Building the Kantorovich potential of six electrons on 12 sites of a triangular lattice

A finite lattice model has six electrons, at most one per site. Along two unit vectors at 60°, the sites are A (2,0), B (3,0), C (4,0), D (0,1), E (1,1), F (2,1), G (3,1), H (0,2), J (1,2), K (2,2), L (3,2), M (0,3):

     A B C
  D E F G
   H J K L
    M

The Coulomb pair energy 100/r is rounded to w = 100, 58, 50, 38, 33, 29, 28 at squared distances r² = 1, 3, 4, 7, 9, 12, 13. The mean occupations are ρ = A 0.6, B 0.6, C 0.4, D 0.2, E 0.6, F 0.8, G 0.6, H 0.4, J 0.6, K 0.6, L 0.4, M 0.2. A plan is a mixture of configurations (lists of occupied sites) with these means, and V is the least mean repulsion of any plan. No quantum state with these occupations has less.

The pair energies are
    B   C  D   E   F   G   H   J   K   L   M
A 100  50 58 100 100  58  50  58  50  38  38
B     100 38  58 100 100  38  50  58  50  33
C         28  38  58 100  29  38  50  58  28
D            100  50  33 100  58  38  28  50
E                100  50 100 100  58  38  58
F                    100  58 100 100  58  50
G                         38  58 100 100  38
H                            100  50  33 100
J                                100  50 100
K                                    100  58
L                                         38

Given any potential u on the sites, call a configuration's repulsion minus its sum of u its net energy. If c is the lowest of the 924 net energies, averaging gives V ≥ c + Σ u_i ρ_i. Start from the Hartree potential Σ_{j≠i} w_ij ρ_j, rounded: u = A 374, B 389, C 318, D 307, E 402, F 450, G 409, H 337, J 406, K 399, L 322, M 311. The lowest is ACDFKM, with c = 806 − 374 − 318 − 307 − 450 − 399 − 311 = −1353, so V ≥ −1353 + 2301.8 = 948.8.

If every lowest configuration has at most k electrons in a set S, but ρ(S) > k, raising u on S by δ gains δ(ρ(S) − k), until a fuller configuration ties. Each step scans many sets for an S with a large gain. It lists the configurations that are lowest, then one that ties with them soonest and its present net energy.
1. S = EFHJK has ρ = 3 but gets 2 from ACDFKM. ACFHJL has 3 there, at 878 − 374 − 318 − 450 − 337 − 406 − 322 = −1329, so δ = 24. Now u = (374, 389, 318, 307, 426, 474, 409, 361, 430, 423, 322, 311), c = −1401, V ≥ 972.8.
2. S = ABFG has ρ = 2.6 but gets 2 from ACDFKM, ACFHJL. ABGHJK has 3 there, at 1008 − 374 − 389 − 409 − 361 − 430 − 423 = −1378, so δ = 23. Now u = (397, 412, 318, 307, 426, 497, 432, 361, 430, 423, 322, 311), c = −1447, V ≥ 986.6.
3. S = ABCEFGJKL has ρ = 5.2 but gets at most 5 from ABGHJK, ACDFKM, ACFHJL. ABEGJK has 6 there, at 1098 − 397 − 412 − 426 − 432 − 430 − 423 = −1422, so δ = 25. Now u = (422, 437, 343, 307, 451, 522, 457, 361, 455, 448, 347, 311), c = −1572, V ≥ 991.6.
4. S = DEF has ρ = 1.6 but gets at most 1 from ABEGJK, ABGHJK, ACFHJL. BEFGHK has 2 there, at 1108 − 437 − 451 − 522 − 457 − 361 − 448 = −1568, so δ = 4. Now u = (422, 437, 343, 311, 455, 526, 457, 361, 455, 448, 347, 311), c = −1576, V ≥ 994.
5. S = DM has ρ = 0.4 but gets none from ABEGJK, ACFHJL, BEFGHK. ACDFJL has 1 there, at 830 − 422 − 343 − 311 − 526 − 455 − 347 = −1574, so δ = 2. Now u = (422, 437, 343, 313, 455, 526, 457, 361, 455, 448, 347, 313), c = −1576, V ≥ 994.8.
6. S = M has ρ = 0.2 but gets none from ABEGJK, ACDFJL, ACFHJL, BEFGHK. ABEGKM has 1 there, at 957 − 422 − 437 − 455 − 457 − 448 − 313 = −1575, so δ = 1. Now u = (422, 437, 343, 313, 455, 526, 457, 361, 455, 448, 347, 314), c = −1576, V ≥ 995.

The lowest configurations can now be mixed into ρ, and such a plan attains the bound:
probability | configuration | repulsion | sum of u
0.2 | ABEGJK | 1098 | 2674
0.2 | ACDFJL | 830 | 2406
0.2 | ACFHJL | 878 | 2454
0.2 | BEFGHK | 1108 | 2684
0.2 | BEFGKM | 1061 | 2637
Hence V = 0.2·1098 + 0.2·830 + 0.2·878 + 0.2·1108 + 0.2·1061 = 995, which is 155.64 below the mean field, Σ_{i<j} w_ij ρ_i ρ_j = 1150.64. Relative to that 155.64, the gap was 30% initially, 14% after step 1, 2.2% after step 3 and 0.13% after step 5.

An error in the potential leaves the bound valid, at this price:
change | a lowest configuration | change in c | change in Σ u_i ρ_i | loss
u_F + 5 | ACDFJL | −5 | 4 | 1
u_F − 5 | ABEGJK | 0 | −4 | 4
u_E + 5 | ABEGJK | −5 | 3 | 2
u_E − 5 | ACDFJL | 0 | −3 | 3
u_K + 5 | ABEGJK | −5 | 3 | 2
u_K − 5 | ACDFJL | 0 | −3 | 3
u_L + 5 | ACDFJL | −5 | 2 | 3
u_L − 5 | ABEGJK | 0 | −2 | 2